Ising model on the square-hexagon-dodecagon lattice, with J₁, J₁′, J₂, J₃, J₄ and h

The infinite square-hexagon-dodecagon lattice has sites (1,−4), (3,−4), (4,−3), (4,−1), (−4,1), (3,1), (4,2), (−4,3), (1,3), (−3,4), (−1,4), (2,4), repeated with periods (5,5) and (−5,10), with metric R² = x² + xy + y². Each site has a spin σ = ±1, and H = Σ J σᵢσⱼ − Σ h σᵢ, counting each pair once, with couplings labelled by symmetry class.

class | R² | example | pairs per site
1 | 3 | (3,1) to (4,2) | 1/2
1′ | 3 | (4,−1) to (3,1) | 1/2
2 | 4 | (3,1) to (1,3) | 1/2
3 | 7 | (4,2) to (1,3) | 1/2
4 | 9 | (3,1) to (6,1) | 1

Bound the ground-state energy per site, E₀, for (J₁, J₁′, J₂, J₃, J₄, h) = (20, −16, 9, 7, −2, 1), (3, 2, −1, 2, 1, 4), (10, −8, 6, 5, 1, 16) and (3, −1, −1, 1, −1, 1).

With spatial averages M = ⟨σ⟩ and C = ⟨σᵢσⱼ⟩, the energy per site is E = (1/2)J₁C₁ + (1/2)J₁′C₁′ + (1/2)J₂C₂ + (1/2)J₃C₃ + J₄C₄ − hM. An inequality that holds in every state of a small cluster can be averaged over all the cluster's symmetry images. That makes it a linear constraint on these moments in any configuration, periodic or not. Below, a, b, c, … are the values on a cluster's sites, in order, and brackets give the classes of their pairs. Each step adds a constraint that the last optimum violates, and minimizes E again. The steps were picked from a wider search, with the final certificate known.

For (20, −16, 9, 7, −2, 1), E = −M + 10C₁ − 8C₁′ + (9/2)C₂ + (7/2)C₃ − 2C₄. Term by term, E ≥ −29 at the moments (M, C₁, C₁′, C₂, C₃, C₄) = (1, −1, 1, −1, −1, 1).
On the pair a (3,1), b (1,3) [in class 2], L₁ = ⟨(1−a)(1−b)⟩ = 1 − 2M + C₂ ≥ 0. It was −2 at the last optimum; now linear programming gives E ≥ −28 at (0, −1, 1, −1, −1, 1).
On the right triangle a (3,1), b (4,2), c (1,3) [ab in class 1; ac in 2; bc in 3], ⟨(a+b+c)²⟩ = 3 + 2C₁ + 2C₂ + 2C₃ ≥ 1, as the sum is odd, so L₂ = 1 + C₁ + C₂ + C₃ ≥ 0. It was −2; now E ≥ −21 at (0, −1, 1, −1, 1, 1).
On (4,−1), (3,1), (4,2) [bc in 1; ab in 1′; ac in 4], (b+c−a)² ≥ 1 gives L₃ = 1 + C₁ − C₁′ − C₄ ≥ 0. It was −2; now E ≥ −17 at (0, −1, 1, −1, 1, −1).
On (6,−2), (3,1), (6,1) [all pairs in class 4], (a+b+c)² ≥ 1 gives L₄ = 1 + 3C₄ ≥ 0. It was −2; now E ≥ −14 at (0, −1/3, 1, −1, 1/3, −1/3).
The certificate is E + 14 = (1/2)L₁ + (7/2)L₂ + (13/2)L₃ + (3/2)L₄ + (3/2)(1 − C₁′) + (1/2)(1 + C₂), in which no term is negative. From above, a search of periodic cells suggests σ = −1 only where x − y ≡ 2, 5, 10, 13, 22, 23 mod 30 (24-site cell). Per cell 8 of 12, 0 of 12, 12 of 12, 4 of 12 and 16 of 24 pairs are antiparallel, which matches the optimum, so E₀ = −14.
Relative to the ordering energy (a uniformly random configuration’s energy minus this one’s), 14, the gap went 107%, 100%, 50%, 21%, 0, and dropping one constraint reopens it to 7.1% (L₁), 43% (L₂), 50% (L₃) or 21% (L₄). For general couplings the multipliers are h/2 on L₁, J₃/2 on L₂, (J₁ − J₃)/2 on L₃, (J₁ − J₃ + 2J₄)/6 on L₄, (J₃ − J₁ − J₁′)/2 on (1 − C₁′) and (J₂ − J₃ − h)/2 on (1 + C₂). Varying h alone, the proof holds for 0 ≤ h ≤ 2.

For (3, 2, −1, 2, 1, 4), E = −4M + (3/2)C₁ + C₁′ − (1/2)C₂ + C₃ + C₄. With L₁ to L₄, E ≥ −25/3 at (1, −1, −1, 1, −1, −1/3).
On (3,1), (4,2) [in class 1], L₅ = ⟨(1−a)(1−b)⟩ = 1 − 2M + C₁ ≥ 0. It was −2; now E ≥ −16/3 at (1, 1, −1, 1, −1, −1/3).
On (3,1), (6,1) [in class 4], L₆ = ⟨(1−a)(1−b)⟩ = 1 − 2M + C₄ ≥ 0. It was −4/3; now E ≥ −14/3 at (1/3, −1/3, −1, 1, −1, −1/3).
On the sites of L₃, (a+b+c)² ≥ 1 gives L₇ = 1 + C₁ + C₁′ + C₄ ≥ 0. It was −2/3; now E ≥ −9/2 at (1/2, 0, −1, 1, −1, 0).
On (4,2), (1,3) [in class 3], L₈ = ⟨(1−a)(1−b)⟩ = 1 − 2M + C₃ ≥ 0. It was −1; now E ≥ −7/2 at (1/2, 0, −1, 1, 0, 0).
On (4,−1), (3,1) [in class 1′], L₉ = ⟨(1−a)(1−b)⟩ = 1 − 2M + C₁′ ≥ 0. It was −1; now E ≥ −10/3 at (1/3, −1/3, −1/3, 1, −1/3, −1/3).
The certificate is E + 10/3 = (1/12)L₄ + (3/4)L₅ + (3/4)L₇ + L₈ + (1/4)L₉ + (1/2)(1 − C₂). Take σ = −1 only at (−1,−6), (7,−6), (1,−4), (3,−4), (−6,−1), (7,−1), (−4,1), (3,1), (−4,3), (1,3), (−6,7), (−1,7), with periods (15,0), (0,15) (36-site cell). Per cell 12 of 18, 12 of 18, 0 of 18, 12 of 18 and 24 of 36 pairs are antiparallel, which matches the optimum, so E₀ = −10/3.
Relative to the ordering energy, 10/3, the gap went 150%, 60%, 40%, 35%, 5.0%, 0, and dropping one constraint reopens it to 20% (L₅), 30% (L₇), 20% (L₈) or 5.0% (L₉). Dropping just L₄ costs nothing. The simpler choice of σ = −1 only where x ≡ 2, 4 mod 5 (12-site cell) has moments (0, −1, −1, 1, −1, 1), so the certificate's nonzero term is L₄ = 4, and it lies (1/12)·4 = 1/3 above the lower bound.

For (10, −8, 6, 5, 1, 16), E = −16M + 5C₁ − 4C₁′ + 3C₂ + (5/2)C₃ + C₄. With L₁ to L₉, E ≥ −79/6 at (1/3, −1/3, 1, −1/3, −1/3, −1/3).
On the rectangle a (3,1), b (4,2), c (1,3), d (2,4) [ab, cd in 1; ac, bd in 2; ad, bc in 3], ⟨(a+b+c+d−1)²⟩ = 5 − 8M + 4C₁ + 4C₂ + 4C₃ ≥ 1, so L₁₀ = 1 − 2M + C₁ + C₂ + C₃ ≥ 0. It was −2/3; now E ≥ −12 at (1/2, 0, 1, 0, 0, 0).
The certificate is E + 12 = (5/4)L₁ + (13/4)L₅ + L₆ + (3/4)L₈ + (7/4)L₁₀ + 4(1 − C₁′). Take σ = −1 only at (1,−7), (2,−6), (−11,2), (2,4), (1,6), (1,11), with periods (5,5), (15,−15) (24-site cell). Per cell 6 of 12, 0 of 12, 6 of 12, 6 of 12 and 12 of 24 pairs are antiparallel, which matches the optimum, so E₀ = −12.
Relative to the ordering energy, 12, the gap went 9.7%, 0, and dropping one constraint reopens it to 21% (L₁), 2.8% (L₆), 13% (L₈) or 9.7% (L₁₀). Dropping just L₅ costs nothing. For general couplings the multipliers are (J₂ + h − J₁ − J₃ − 2J₄)/4 on L₁, (J₁ − J₂ − J₃ − 2J₄ + h)/4 on L₅, J₄ on L₆, (J₃ + h − J₁ − J₂ − 2J₄)/4 on L₈, (J₁ + J₂ + J₃ + 2J₄ − h)/4 on L₁₀ and −J₁′/2 on (1 − C₁′). Varying J₁′ alone, the proof holds for J₁′ ≤ 0. Above 0 the structure is beaten by σ = −1 only at (4,−1), (6,1), (1,3), with periods (5,5), (−5,10) (12-site cell), with moments (1/2, 0, 0, 0, 0, 0).

For (3, −1, −1, 1, −1, 1), E = −M + (3/2)C₁ − (1/2)C₁′ − (1/2)C₂ + (1/2)C₃ − C₄. With L₁ to L₁₀, E ≥ −3 at (0, −1, −1, 1, −1, 1).
The certificate is E + 3 = (1/2)L₃ + (1/2)L₅ + (1/2)(1 + C₁) + (1/2)(1 − C₂) + (1/2)(1 + C₃) + (1/2)(1 − C₄). Take σ = −1 only where x ≡ 2, 4 mod 5 (12-site cell). Per cell 6 of 6, 6 of 6, 0 of 6, 6 of 6 and 0 of 12 pairs are antiparallel, which matches the optimum, so E₀ = −3.
Relative to the ordering energy, 3, dropping one constraint reopens the gap to 33% (L₃). Dropping just L₅ costs nothing. As C₁′ = −1 − L₃ + (1 + C₁) + (1 − C₄), and C₁′ ≥ −1 always, any configuration within ε of E₀ has −1 ≤ C₁′ ≤ −1 + 2ε.

The searches whose results were kept took 0.4 s.